Casimir inequalities for a spin-(½, ½, 1) Heisenberg strip with three sites, one triangle and one square per cell

Each cell n ∈ ℤ has spins aₙ, bₙ and cₙ of lengths ½, ½ and 1 (ħ = 1), and

H = Σₙ [aₙ·bₙ + aₙ·aₙ₊₁ + aₙ·bₙ₊₁ + bₙ·cₙ₊₁ + cₙ·cₙ₊₁ + cₙ·aₙ₊₂].

Bound the ground-state energy per cell, e, in exact rationals by adding angular momenta.

Bounds and percentage ranges are rounded outwards (lower ends down, upper ends up), but a fraction's decimal after ≈ is rounded to the nearest. The gap and percentages come from the printed bounds.

Averaged over n, let x = ⟨aₙ·bₙ⟩, y = ⟨aₙ·aₙ₊₁⟩, z = ⟨aₙ·bₙ₊₁⟩, u = ⟨bₙ·cₙ₊₁⟩, v = ⟨cₙ·cₙ₊₁⟩ and w = ⟨cₙ·aₙ₊₂⟩, so that e = x + y + z + u + v + w. A block here is two groups of spins, with one coupling inside each and one between them. The pairs in a group of total length A add up to [A(A + 1) − Σs(s + 1)]/2, and groups of lengths A ≥ B have a scalar product in [−B(A + 1), AB]. A block's lowest level is a linear inequality on the means, and a linear program combines these.

Single bonds give x ≥ −3/4, y ≥ −3/4, z ≥ −3/4, u ≥ −1, v ≥ −2 and w ≥ −1, so e ≥ −3/4 − 3/4 − 3/4 − 1 − 2 − 1 = −25/4 = −6.25.

Blocks of three spins:
- (a₁ + a₂ + b₂)² ≥ 3/4 (spin ½ or more) puts its three pairs' sum at or above (3/4 − 3×3/4)/2, so x + y + z ≥ −3/4 (the last optimum had −9/4).
- c₂·(c₁ + c₃) ≥ −1×(2 + 1), so v ≥ −3/2 (was −2).
Then e = (x + y + z) + u + v + w ≥ −3/4 − 1 − 3/2 − 1 = −17/4 = −4.25. An optimal point is x = −1/4, y = −1/4, z = −1/4, u = −1, v = −3/2, w = −1.

Blocks of four spins:
- c₂·(b₁ + c₁ + a₄) ≥ −1×(2 + 1), so u + v + w ≥ −3 (was −7/2).
Then e = (x + y + z) + (u + v + w) ≥ −3/4 − 3 = −15/4 = −3.75. An optimal point is x = −7/20, y = −7/20, z = −1/20, u = −9/10, v = −13/10, w = −4/5. Such blocks of five or six gain nothing in x, y, z, u, v and w alone.

All two-group blocks of up to six among nine consecutive spins (ordered a₁, b₁, c₁, a₂, …), with 24 unknowns, give e ≥ −3.3481 from 23 inequalities, a separate certificate that is not printed.

From above, take products of blocks in which two groups at full length are coupled to their least total spin. The projection theorem gives the moments, and a bond between blocks has their product. Periods of 1, 2 and 3 cells were searched.
- Single spins, repeated every two cells: point a₁, b₂, c₂ up and b₁, c₁, a₂ down. Then x = −1/4, y = −1/4, z = 1/4, u = −1/2, v = −1 and w = −1/2, so e ≤ −9/4 = −2.25.
- Pairs: nothing lower was found.
- Up to four spins, repeated every two cells: couple a₁ + c₂ (spin 3/2) with b₁ to total spin 1, pointing up, so that ⟨a₁·b₁⟩ = −5/12, ⟨b₁·c₂⟩ = −5/6, ⟨aᶻ₁⟩ = 5/12, ⟨cᶻ₂⟩ = 5/6 and ⟨bᶻ₁⟩ = −1/4; likewise a₂ + c₃ with b₂, pointing down. Then x = −5/12, y = −25/144, z = 5/48, u = −5/6, v = −25/36 and w = −25/72, so e ≤ −85/36 ≈ −2.3611.

Numerically, weighted clusters of 11 spins certify e ≥ −3.223 (0.5 s for the best cluster tried), and a matrix-product state of bond dimension 32 certifies e ≤ −3.000 (2 s). The gap between the rational bounds −3.3481 (from all two-group blocks) and −85/36 is 0.987, about 33% of |e| ≈ 3.000. By the numerical bounds, the rational lower bound's own error is 12 to 36% of that gap.

The matrix-product state has x = −0.268, y = −0.316, z = 0.116, u = −0.768, v = −1.116 and w = −0.648 (uncertified). Its excess over −15/4, which includes its own error, is the sum of each inequality's slack times its multiplier:

inequality | slack | multiplier | product
x + y + z ≥ −3/4 | 0.282 | 1 | 0.282
u + v + w ≥ −3 | 0.468 | 1 | 0.468

These products, from the rounded means, add up to 0.750.

With coupling J on the w bonds, e = x + y + z + u + v + Jw. Keep to coupled pairs. Other blocks then matter too:
- c₂·(b₁ + c₁ + c₃) ≥ −1×(5/2 + 1), so u + 2v ≥ −7/2.
- c₂·(b₁ + c₁ + c₃ + a₄) ≥ −1×(3 + 1), so u + 2v + w ≥ −4.

J | optimal x, y, z, u, v, w | e ≥
0 to 1/2 | −1/4, −1/4, −1/4, −1, −5/4, −1/2 | −3 − (1/2)J
1/2 to 4 | −1/4, −1/4, −1/4, −1, −1, −1 | −11/4 − J